Cutting an open chain of 14 sites into fragments: lower bounds in the Hubbard model

The 14 sites have one orbital each, and the 13 bonds are 1–2–…–14. The Hamiltonian is H = −t Σ hᵢⱼ + U Σ nᵢ↑nᵢ↓, where hᵢⱼ = Σσ (c†ᵢσ cⱼσ + h.c.) hops along a bond. Here t = 1 and U = 8, so energies are in units of t.

We bound E₀, the lowest energy of this finite lattice model with 14 electrons, using interacting pieces of at most four sites.

Bounds are rounded outwards (lower ones down, upper ones up). Gaps and percentages come from the printed numbers.

From above, the best determinant found, which breaks spin symmetry with |n↑ − n↓| up to 0.97, gives −3.203 and a matrix-product state of bond dimension 200 gives E₀ ≤ −4.382, with a hopping energy of −8.30. For a lower bound, put xᵢ = nᵢ − 1 and qᵢ = xᵢ²/2. Since Σxᵢ = 0, the on-site terms equal 8Σqᵢ. If H is cut into pieces, E₀ is at least the sum of their lowest eigenvalues, each taken over all electron numbers N and spins S (Anderson's bound).

Start with the stars (a site and its neighbours). A piece that lies inside a larger one is dropped. Each term is shared equally among those of the 12 pieces that contain it. Like pieces share a row.

piece | how many | N, S | energy ≥
−h₁₂ − (1/2)h₂₃ + 8q₁ + 4q₂ + (8/3)q₃ | 2 | 3, 1/2 | −0.69941
−(1/2)(h₂₃ + h₃₄) + 4q₂ + (8/3)(q₃ + q₄) | 2 | 3, 1/2 | −0.45751
−(1/2)(h₃₄ + h₄₅) + (8/3)(q₃ + q₄ + q₅) | 8 | 3, 1/2 | −0.49876

So E₀ ≥ −2×0.69941 − 2×0.45751 − 8×0.49876 = −6.30392. The pieces' ground states disagree: ⟨h₂₃⟩ is 0.47 in {1, 2, 3} but 0.69 in {2, 3, 4} (the symmetry-averaged trial state has 0.48), and ⟨q₃⟩ is 0.016 in {1, 2, 3} but 0.062 in {2, 3, 4} (the trial state has 0.036). Moving a little of a term to the piece where it contributes the higher energy raises the sum.

The next table tunes the shares, then adds a free-electron piece that spans the whole graph (its minimum is −Σ|one-electron levels|), and then lets overlapping pieces trade terms Sᵢ·Sⱼ, xᵢxⱼ and longer hops that cancel in the sum.

pieces | how many | sites in each | equal | tuned | free piece | trades | gap/hopping energy | seconds
bonds | 13 | 2 | −10.324 | −10.211 | −10.160 | −10.160 | 70% | 0.4
stars | 12 | 3 | −6.304 | −5.221 | −5.221 | −5.174 | 9.5% | 1.1
connected sets of four | 11 | 4 | −6.105 | −4.805 | −4.805 | −4.784 | 4.8% | 2.6

For the connected sets of four, the three steps remove 75%, 0% and 1% of the equal shares' gap.

Here is a whole certificate on the connected sets of four, with the shares from the column “tuned” rounded. Two pieces are left with no terms. Copies are images under the twofold symmetry of H. A piece's slack is its mean in the symmetry-averaged trial state less its bound.

piece | copies | N, S | energy ≥ | slack
−(h₁₂ + h₂₃) − 0.4h₃₄ + 8(q₁ + q₂) + 7q₃ − 0.2q₄ | 2 | 4, 0 | −0.877 | 0.030
−0.6h₃₄ − 0.9h₄₅ − 0.4h₅₆ + q₃ + 8.2q₄ + 6.4q₅ − 0.2q₆ | 2 | 4, 0 | −0.710 | 0.080
−0.1(h₄₅ + h₆₇) − 0.2h₅₆ + 1.2q₅ + 1.5q₆ + 0.1q₇ | 2 | 4, 0 | −0.173 | 0.027
−0.4(h₅₆ + h₇₈) − 0.8h₆₇ + 0.4q₅ + 6.6q₆ + 5.9q₇ + 0.2q₈ | 2 | 4, 0 | −0.590 | 0.076
−0.1(h₆₇ + h₈₉) − 0.2h₇₈ + 0.1(q₆ + q₉) + 1.8(q₇ + q₈) | 1 | 4, 0 | −0.128 | 0.019

So E₀ ≥ −2×0.877 − 2×0.710 − 2×0.173 − 2×0.590 − 0.128 = −4.828. The slacks of all copies add up to 0.445, which is this certificate's gap up to rounding, and 36% of that lies in the piece on {3, 4, 5, 6} and its image. The best entry in the table of all the cuts gives −4.784 ≤ E₀ ≤ −4.382.